Moment hierarchy for the spin-2 Heisenberg model on the line graph of the CdSO₄ net, J = (1, 0.5, 1)

Spins 2 sit on the infinite line graph of the CdSO₄ net (a site on each of its bonds, with two sites joined if those bonds meet). Its 3D cell has four sites (A1, A2, B1, B2), and B1(−1,0,0) is B1 shifted by (−1,0,0) cells. Each cell's twelve bonds form three symmetry classes:
class 1, J₁ = 1: A1–B1, A1–B1(−1,0,0), A1–B2(0,0,−1), A1–B2(−1,0,−1), A2–B1, A2–B1(0,1,0), A2–B2, A2–B2(0,1,0) (making a connected net)
class 2, J₂ = 0.5: A1–A1(1,0,0), A2–A2(0,1,0) (making chains)
class 3, J₃ = 1: B1–B2, B1–B2(0,0,−1) (making chains)
H = Σ J Sᵢ·Sⱼ counts each bond once, with ħ = 1. Bound the ground-state energy per site, e.

Bounds and proved ranges are rounded outwards (lower ends down, upper ends up), and a tiny safety margin can shift even round values. Gaps and percentages come from the printed numbers.

Let c₁, c₂, c₃ be the means of ⟨S·S⟩ over each class. Then e = 2c₁ + 0.25 c₂ + 0.5 c₃. Adding angular momenta shows −c₂ ≥ −4 on a bond and 4c₁ + c₂ + c₃ ≥ −12 on a tetrahedron (A2, B1, B2, A2(0,−1,0)). Multiplying by 0.25 and 0.5 and summing gives e ≥ −7.0000.

Any state bounds e from above. These repeat a unit along the given cell vectors, perhaps with commuting or disjoint gates on top, so that interval arithmetic can evaluate them on the infinite lattice.
optimized unit | repeated by | e ≤
four unentangled spins | (1,0,0) (0,1,0) (0,0,1) | −5 + 10⁻⁶
four spins with 12 commuting gates exp(−iθSᶻSᶻ), one a bond, in local axes | (1,0,0) (0,1,0) (0,0,1) | −5.6355
four 6-site clusters | (2,0,−1) (1,0,1) (0,2,0) | −5.3792
four 6-site clusters joined by twelve 2-site gates | (2,0,−1) (1,0,1) (0,2,0) | −5.6460

The matrix ⟨P†Q⟩ over any list of operators is positive semidefinite in every state. A ground state averaged over symmetries keeps its energy, so entries can be equated under translations and 16 point operations, and many vanish or coincide by spin symmetries and time reversal. Optimizing over the remaining entries, or moments, is a semidefinite program, whose dual certificate is verified in interval arithmetic. Lists are centred on A1 and B1, with 1 included, and reach is the sum of an operator's sites' distances from the centre, in bonds. For example, with A1, B1, A1(1,0,0) as sites 0 to 2, the matrix's real part, summed over components, includes
P \ Q | S₀ | S₁ | S₂ | iS₀×S₁ | iS₀×S₂
S₀ | 6 | c₁ | c₂ | −c₁ | −c₂
S₁ | c₁ | 6 | c₁ | c₁ | 0
S₂ | c₂ | c₁ | 6 | 0 | c₂
iS₀×S₁ | −c₁ | c₁ | 0 | 36 − c₁ − ⟨(S₀·S₁)²⟩ | 6c₁ − Re⟨(S₀·S₁)(S₀·S₂)⟩
iS₀×S₂ | −c₂ | 0 | c₂ | 6c₁ − Re⟨(S₀·S₁)(S₀·S₂)⟩ | 36 − c₂ − ⟨(S₀·S₂)²⟩

rung | operators added (how many at each centre) | moments | e ≥ | relative gap to −5.6460 | uncertified c₁, c₂, c₃ | seconds
1 | Sᵢ to reach 1 (7+7) | 10 | −7.5001 | 33% | −5.99, 6.00, 5.97 | <0.1
2 | Sᵢ to reach 2 (25+25) | 52 | −7.5001 | 33% | −5.99, 6.00, 5.98 | <0.1
3 | Sᵢ·Sⱼ on bonds to reach 3 (30+30) | 156 | −7.5001 | 33% | −6.00, 6.00, 5.99 | <0.1
4 | Sᵢ×Sⱼ on bonds to reach 4 (48+48) | 484 | −6.0479 | 7.1% | −4.05, 3.55, 2.33 | 0.3
5 | rank-2 SᵢSⱼ on bonds to reach 3 (30+30) | 484 | −6.0479 | 7.1% | −4.05, 3.55, 2.33 | 0.4
6 | products of spins two steps apart to reach 2 (81+81) | 1135 | −6.0107 | 6.5% | −3.99, 3.53, 2.16 | 2
7 | three-spin products to reach 2 (60+60) | 1265 | −5.9597 | 5.6% | −4.06, 3.54, 2.56 | 4
8 | Sᵢ to reach 3 (77+75); Sᵢ·Sⱼ on bonds to reach 4 (48+48); Sᵢ×Sⱼ on bonds to reach 5 (102+102); rank-2 SᵢSⱼ on bonds to reach 4 (48+48); three-spin products to reach 3 (140+140) | 4335 | −5.9067 | 4.6% | −4.10, 3.53, 2.80 | 57
Rank 2 is the symmetric traceless part of the tensor product, and pairs two steps apart get all three products. Three-spin products live on connected triples, as Sᵢ(Sⱼ·Sₖ) and Sᵢ·(Sⱼ×Sₖ). The levels of a bond require −c₂ ≥ −4, but rungs 1, 2 and 3 have −6.00, −6.00 and −6.00. Rung 4 has −3.55.

Starting from rung 7's −5.9597, each group of operators is either dropped or extended by one shell, and the extensions' gains were used to choose rung 8:
operators | e ≥ if dropped | next reach (how many) | moments | e ≥ if extended
Sᵢ | −6.0428 | 3 (77+75) | 1801 | −5.9407
Sᵢ·Sⱼ on bonds | −5.9773 | 4 (48+48) | 1450 | −5.9590
Sᵢ×Sⱼ on bonds | −6.0638 | 5 (102+102) | 2312 | −5.9343
rank-2 SᵢSⱼ on bonds | −5.9597 | 4 (48+48) | 1450 | −5.9597
products of spins two steps apart | −5.9893 | 3 (189+189) | 2472 | −5.9533
three-spin products | −6.0107 | 3 (140+140) | 2192 | −5.9312
Dropping Sᵢ×Sⱼ on bonds costs most, 0.1041 or 33% of that rung's gap. Of the extensions that were run, that of three-spin products gains most, 0.0285 or 9.1% of that rung's gap.

Rung 8 raises the −7.0000 worked out above to −5.9067, with a separate certificate that isn't printed. So −5.9067 ≤ e ≤ −5.6460, which is 0.6460 to 0.9067 below the unentangled state's −5. Minimizing and maximizing a mean under rung 7 and e ≤ −5.6460 bounds it too.
symmetry-averaged mean | rung 8, uncertified | best trial state | proved range
c₁ | −4.095 | −4.143 | −4.354 to −3.058
c₂ | 3.532 | 3.542 | 1.551 to 3.995 (valid, but the solve stopped short)
c₃ | 2.802 | 3.509 | −0.559 to 3.975 (valid, but the solve stopped short)
S·S on A1–A2 (2 steps) | 3.087 | not run | 0.197 to 3.951 (valid, but the solve stopped short)
S·S on A1–B2 (2 steps) | −2.441 | not run | −4.086 to 2.399
S·S on A1–B1(0,1,0) (3 steps) | −2.898 | not run | −4.250 to 2.399
S·S on A1–A2(1,0,0) (3 steps) | 2.939 | not run | not run
S·S on A1–A1(0,1,0) (4 steps) | 3.017 | not run | not run

At other values of the spin S, rung 7 and a state with commuting gates, its repeating unit and angles chosen afresh for each row, give these bounds, beside the rung's uncertified means, all divided by S²:
S | e/S² ≥ | e/S² ≤ | relative gap | c₁ | c₂ | c₃ | S·S on A1–A2
1/2 | −2.2484 | −1.9306 | 16% | −1.26 | 0.56 | 0.28 | 0.48
1 | −1.7449 | −1.5763 | 11% | −1.08 | 0.78 | 0.42 | 0.63
3/2 | −1.5738 | −1.4638 | 7.5% | −1.03 | 0.85 | 0.56 | 0.71
5/2 | −1.4404 | −1.3763 | 4.7% | −1.01 | 0.91 | 0.70 | 0.80
3 | −1.4078 | −1.3548 | 3.9% | −1.00 | 0.92 | 0.74 | 0.82